Rydberg blockade on a king's graph with vacancies (20 atoms), at detuning Δ = 1.5

20 atoms sit on a square grid of spacing 1 (dots are empty):
  1  2  .  3  4  5
  6  7  .  8  9 10
 11 12  . 13 14  .
 15 16 17 18 19 20
A radius of 1.6 blockades 44 pairs. No such pair may be doubly excited. In units of half the Rabi frequency, H = −Σ σˣᵢ − Δk on the allowed configurations, where k counts excited atoms and Δ = 1.5. Bound the lowest energy E₀.

Bounds, including those on Hψ/ψ, ⟨k⟩ and the cliques' levels, are rounded outwards (lower ones down, upper ones up). Widths come from the printed bounds.

Keeping the blockade only inside the cliques {1,2,6,7}, {3,8}, {4,5,9,10}, {11,12,15,16}, {13,17,18}, {14,19,20} enlarges the space, which can only lower the energy. Each clique is then a superatom whose drive grows as √size, with lowest level −(1.5 + √(2.25 + 4×4))/2 > −2.887, −(1.5 + √(2.25 + 4×3))/2 > −2.638 and −(1.5 + √(2.25 + 4×2))/2 > −2.351, so E₀ ≥ −3×2.887 − 2×2.638 − 2.351 = −16.288.

Off-diagonal elements are ≤ 0, so E₀ ≥ min Hψ/ψ for any ψ > 0 (Barta). The N(k) configurations with k excitations leave at most F(k) atoms free to be excited. Take ψ = 0.75ᵏ. Then Hψ/ψ (last column) is lowest for an excited set that leaves the most free:
k | N | such a set | its free atoms | F | −k/0.75 − 1.5k − 0.75F ≥
0 | 1 | {} | {1…20} | 20 | −15
1 | 20 | {20} | {1…13,15,16,17,18} | 17 | −15.59
2 | 146 | {3,5} | {1,2,6,7,11…20} | 14 | −16.17
3 | 484 | {3,5,20} | {1,2,6,7,11,12,13,15,16,17,18} | 11 | −16.75
4 | 755 | {3,5,13,20} | {1,2,6,7,11,12,15,16} | 8 | −17.34
5 | 516 | {1,3,5,13,20} | {11,12,15,16} | 4 | −17.17
6 | 126 | {1,3,5,11,13,20} | {} | 0 | −17
So this ψ gives E₀ ≥ −17.34. From above, ψ = 0.95ᵏ weights the rows by N×0.9025ᵏ ≈ 1, 18.1, 119, 356, 501, 309, 68.1. The unrounded weights give ⟨k⟩ ≥ 3.849, so E₀ ≤ −(1.5 + 2/0.95)⟨k⟩ ≤ −13.87.

Now let ψ be any function of k. Barta gives E₀ ≥ −17.04 if every ratio r(k) = ψ(k+1)/ψ(k) has F(k)r(k) ≤ 17.04 − 1.5k − k/r(k−1). Rounding each down:
  r(0) = 17.04/20 → 0.852
  r(1) = (17.04 − 1.5 − 1/0.852)/17 → 0.845
  r(2) = (17.04 − 3 − 2/0.845)/14 → 0.833
  r(3) = (17.04 − 4.5 − 3/0.833)/11 → 0.812
  r(4) = (17.04 − 6 − 4/0.812)/8 → 0.764
  r(5) = (17.04 − 7.5 − 5/0.764)/4 → 0.748
and finally 17.04 − 9 − 6/0.748 ≈ 0.019 ≥ 0. This is a tridiagonal eigenproblem with squared off-diagonals (k+1)F(k) = 20, 34, 42, 44, 40, 24. Rayleigh's upper bound replaces F(k) by its mean (k+1)N(k+1)/N(k), giving 20, 2²×146/20 ≈ 29.2, 3²×484/146 ≈ 29.8, 4²×755/484 ≈ 25.0, 5²×516/755 ≈ 17.1, 6²×126/516 ≈ 8.79.

Barta's and Rayleigh's bounds, each optimized separately, with parameters counted after symmetry and widths relative to the 5.701 that driving provably gains below −9:
  ψ(k), from the two tridiagonal eigenvalues (6 parameters): [−17.0344, −13.9400], 54%
  a factor per excited atom (18 parameters, 0.1 s): [−15.8715, −14.6278], 22%
  × a function of k (23 parameters, 0.1 s): [−15.7692, −14.6321], 20%
  × a factor per free atom (36 parameters, 1 s): [−15.0221, −14.6932], 5.8%
  × pair factors at distance 2 in the blockade graph (64 parameters, 2 s): [−14.9584, −14.6945], 4.6%
  eigenvector (all 2048 configurations): [−14.7011, −14.7010]

Elsewhere ψ(k) gives [−4.31, −3.97] at Δ = −4, [−11.45, −9.26] at Δ = 0, [−19.21, −16.02] at Δ = 2 and [−121.19, −120.43] at Δ = 20. For large Δ the ends approach −6Δ − 24/Δ and −6Δ − 8.79/Δ.